Closed-form bounds for a C₂₄H₁₆ hydrocarbon with five hexagons in the Hubbard model

The molecule is C₂₄H₁₆, with the SMILES C=C1C=CC2=C3C(=CC4=C(C5=CC=CC=C5)C=CC=C42)C=CC=C13. Its 24 carbons, numbered in that order, have one π orbital each, and the 28 bonds are 1–2–…–16, 17–18–19–20, 21–22–23–24, 2–24, 5–20, 6–24, 7–21, 9–20, 10–17 and 11–16. The Hamiltonian is H = −t Σ hᵢⱼ + U Σ nᵢ↑nᵢ↓, where hᵢⱼ = Σσ (c†ᵢσ cⱼσ + h.c.) hops along a bond. Here t = 1 and U = 4, so energies are in units of t.

We bracket E₀, the lowest energy of this finite lattice model with 24 π electrons, from the bond graph and its spectrum. Working figures are rounded, while bounds come from interval arithmetic.

Bounds are rounded outwards (lower ones down, upper ones up), and working figures to the nearest. Gaps and percentages come from the printed bounds.

The graph is bipartite, with the 12 atoms 1, 3, 5, 7, 9, 11, 13, 15, 17, 19, 22 and 24 on one sublattice and 12 on the other, so by Lieb's theorem the ground state has spin 0. Its adjacency matrix A has no zero eigenvalues, and the eigenvalues are ±x, where y = x² solves y¹² − 28y¹¹ + 337y¹⁰ − … + 64 = 0. So x = 2.56062, 2.27106, 1.98171, 1.80463, 1.57950, 1.35935, 1.10869, 1 (three times), 0.68908 and 0.23451. Dropping the repulsion gives E₀ ≥ −2Σx ≥ −33.179.

Langer and Mattis's bound splits H − 24 by spin, into two copies of Tσ + Σsᵢ(nᵢσ − ½), where Tσ is one spin's hopping and sᵢ = 2nᵢ,−σ − 1 = ±1 is conserved. With s the diagonal matrix of those signs, each is at least −½tr√(A² + 1 − (As + sA)). Changing sign on one sublattice reverses only the last term, so by concavity it can be dropped:
E₀ ≥ 24 − tr√(A² + 1) ≈ 24 − 2(2.7490 + 2.4815 + 2.2197 + 2.0632 + 1.8694 + 1.6876 + 1.4930 + 3×1.4142 + 1.2144 + 1.0271) = −18.0950, and the certified bound is E₀ ≥ −18.096.

Counting closed walks avoids the eigenvalues. From tr A² = 56, Jensen's inequality gives E₀ ≥ 24 − 24√(7/3 + 1) ≥ −19.818. The graph has 28 bonds, 41 two-bond paths, 61 three-bond paths, nine three-armed stars and five 6-cycles, so tr A⁴ = 2×28 + 4×41 = 220 and tr A⁶ = 2×28 + 12×41 + 6×61 + 12×9 + 12×5 = 1082. The Gauss rule with these moments of y = x² has nodes at the roots of 134y² − 853y + 762, 1.0748 and 5.2909, with weights 16.8358 and 7.1642. It can only overestimate √(y + 1), whose fourth derivative is negative, so E₀ ≥ −18.220, which recovers 93% of the 1.722 that Jensen lost.

For upper bounds, let the two spins fill the negative levels of −A with opposite staggered potentials ±Δ. At Δ = 1.5, with ω = √(x² + Δ²), each eigenvalue ±x contributes −x²/ω to the hopping energy and Δ/ω to the total staggered moment.

x | eigenvalues | ω | x²/ω | Δ/ω
2.56062 | 2 | 2.968 | 2.209 | 0.505
2.27106 | 2 | 2.722 | 1.895 | 0.551
1.98171 | 2 | 2.485 | 1.580 | 0.604
1.80463 | 2 | 2.347 | 1.388 | 0.639
1.57950 | 2 | 2.178 | 1.145 | 0.689
1.35935 | 2 | 2.024 | 0.913 | 0.741
1.10869 | 2 | 1.865 | 0.659 | 0.804
1.00000 | 6 | 1.803 | 0.555 | 0.832
0.68908 | 2 | 1.651 | 0.288 | 0.909
0.23451 | 2 | 1.518 | 0.036 | 0.988

The hopping energy is −23.556, and the moment per atom is m = 0.7438. Each atom's double occupancy is (1 − mᵢ²)/4, and uneven moments only lower the total, so this spin-density wave's repulsion is at most 24(1 − m²) ≈ 10.722, and E₀ ≤ −12.833. A self-consistent unrestricted determinant reaches −12.887, with |n↑ − n↓| = 0.88 (1), 0.77 (3, 8, 19, 21, 23), 0.76 (4, 12, 13, 14, 15, 16, 17, 18, 22), 0.68 (5, 10, 11, 20, 24) and 0.67 (2, 6, 7, 9) on the atoms in brackets.

The free determinant Φ can also be mixed with Σ(nᵢ↑ − ½)(nᵢ↓ − ½)Φ. Φ's bond orders pᵢⱼ = (sign A)ᵢⱼ run from 0.390 on 10–11 to 0.783 on 3–4. Before rounding, they have Σp⁴ = 4.1365 over all pairs and Σp³ = 6.2983 over bonds. By Wick's theorem the new state has norm² v = (24 + 2×4.1365)/16 = 2.0171, and lies (33.1783 + 2×6.2983)/(4v) = 5.6734 above Φ. This two-state mixture has about −9.1783 + 2.8367 − √(2.8367² + 16v), and gives E₀ ≤ −12.691.

A product of singlets puts the six-electron ground state on the hexagons {2, 3, 4, 5, 6, 24}, {9, 10, 17, 18, 19, 20} and {11, 12, 13, 14, 15, 16} (at most −3.6687 each) and the two-electron one on 7–21 and 22–23 (2 − √8 = −0.8284 each), and leaves one electron on each of atoms 1 and 8. The other eight bonds average to zero, so E₀ ≤ −12.662.

With the unrestricted determinant, −18.096 ≤ E₀ ≤ −12.887, a gap of 40% of that state's binding energy from separate atoms. Redoing the closed-form constructions at other U, with Δ retuned (to 0, the free determinant, for U ≤ 1), gives:

U | E₀ ≥ | ≤ spin-density wave | ≤ two-state mixture | ≤ product of singlets | gap to the best of these
0.5 | −30.375 | −30.178 | −30.265 | −25.356 | 0.36%
1 | −27.926 | −27.178 | −27.513 | −22.926 | 1.5%
2 | −23.860 | −21.187 | −22.355 | −18.700 | 6.7%
8 | −11.751 | −6.834 | 5.948 | −7.088 | 66%
16 | −6.626 | −3.478 | 42.759 | −3.673 | 80%